Diffusion coefficient of an exclusion process with neighbour-dependent hopping

Each site of an infinite chain is empty (0) or holds a particle (1). Strings of adjacent sites change at these rates:
0100 ⇌ 0010: 2 both ways
0101 ⇌ 0011: 2 both ways
1100 ⇌ 1010: 10 both ways
1101 ⇌ 1011: 1 both ways
In equilibrium the sites are independent, and 0, 1 have probabilities 1/4, 3/4. Particles are conserved, so there is no gap: if nothing else is conserved, hydrodynamics predicts that a wave of small wave number k relaxes at the rate Dk². Bound the Green–Kubo coefficient D.

Bounds are rounded outwards (lower ones down, upper ones up). Percentages come from the printed bounds, and the one after “at least” is rounded down.

The density is 3/4, and the particle number's variance per site is χ = 3/16. By the Varadhan–Spohn formula, Dχ is the infimum of ΣPc(d + δG)². The sum is over the forward moves, of probability P, rate c and particle displacement d, and δG is the change in any weighted count G of local patterns. G = 0 gives Dχ ≤ (3/256)(2) + (9/256)(2) + (9/256)(10) + (27/256) = 141/256, so D ≤ 47/16.

Upper bounds. Let N count a pattern, with * for any site. Scaling one count optimally removes b²/A, where b = ΣPc·d·δG and A = ΣPc·δG². For G = N(11), the flux Pc splits by (d, δG) as (1, −1): 45/128, (1, 0): 33/256, (1, 1): 9/128. The best distinct gains from a pattern of up to 4 sites that contains no 0, alone or less its mirror image:
G | b | A | D ≤
N(11) | −9/32 | 27/64 | 1.938
N(1*1) | 9/32 | 1287/2048 | 2.267
N(111) | −27/128 | 729/2048 | 2.271
N(11*1) | 243/4096 | 1215/8192 | 2.811
N(1111) | −81/512 | 0.2892 | 2.476
N(1*11) − N(11*1) | −243/2048 | 0.2431 | 2.629
Together, N(11) and N(1*11) − N(11*1) have A = [[13824,3456], [3456,7965]]/32768 and b = (−9/32, −243/2048). The weights −A⁻¹b = (482/789, 176/789) remove b·A⁻¹b, and give D ≤ 1.880.

Lower bounds. Take other reversible rates a, of either sign, on the same moves, such that forward minus backward rates in a window equal h(window less its last site) − h(window less its first). Then ΣPa·δG = 0 for every G, and Cauchy–Schwarz gives Dχ ≥ (ΣPad)²/Σ(Pa²/c).
With each rule padded to 4 sites, take a = 3 for 0100→0010, 2 for 0101→0011, 2 for 1100→1010, 1 for 1101→1011. Then h = 3[*1*] − [*11] + [1*1] − [11*], where brackets test a pattern. So Dχ ≥ (9/32)²/(621/2560), and D ≥ 40/23.
With each rule padded to 6 sites, take a = 9 for 001000→000100, 14 for 001001→000101, 14 for 101000→100100, 19 for 101001→100101, 11 for 001010→000110, 10 for 001011→000111, 16 for 101010→100110, 15 for 101011→100111, 11 for 011000→010100, 16 for 011001→010101, 10 for 111000→110100, 15 for 111001→110101, 7 for 011010→010110, 6 for 011011→010111, 6 for 111010→110110, 5 for 111011→110111. Then h = 9[**1**] + 5[**1*1] + 2[**11*] − 6[**111] − 5[*1**1] + 3[*1*1*] + 6[*1*11] + 2[*11**] − 6[*111*] − 5[1**1*] + 5[1*1**] + 6[11*1*] − 6[111**]. So Dχ ≥ (225/128)²/(186723/20480), and D ≥ 1.807.

Optimizing over all patterns, or all such rates, within a window:
sites | independent choices of a | D ≥ | D ≤ | seconds
2 | – | – | 1.938 | <0.01
3 | – | – | 1.938 | <0.01
4 | 2 | 1.743 | 1.8635 | 0.01
5 | – | – | 1.8621 | 0.01
6 | 4 | 1.808 | 1.8598 | 0.05
7 | – | – | 1.8594 | 0.2
8 | 10 | 1.8549 | 1.8590 | 0.7
10 | 32 | 1.8577 | – | 1

So 1.8577 ≤ D ≤ 1.8590, a width of 0.070% of the upper bound. The uncorrelated estimate G = 0 is too high by at least 58%. With the same rates at other densities (a on 8 sites, G on 7):
density | bound from G = 0 | D ≥ | D ≤
1/4 | 3.438 | 2.349 | 2.357
1/2 | 3.750 | 2.264 | 2.277
9/10 | 1.910 | 1.411 | 1.412
27/28 | 1.346 | 1.159 | 1.160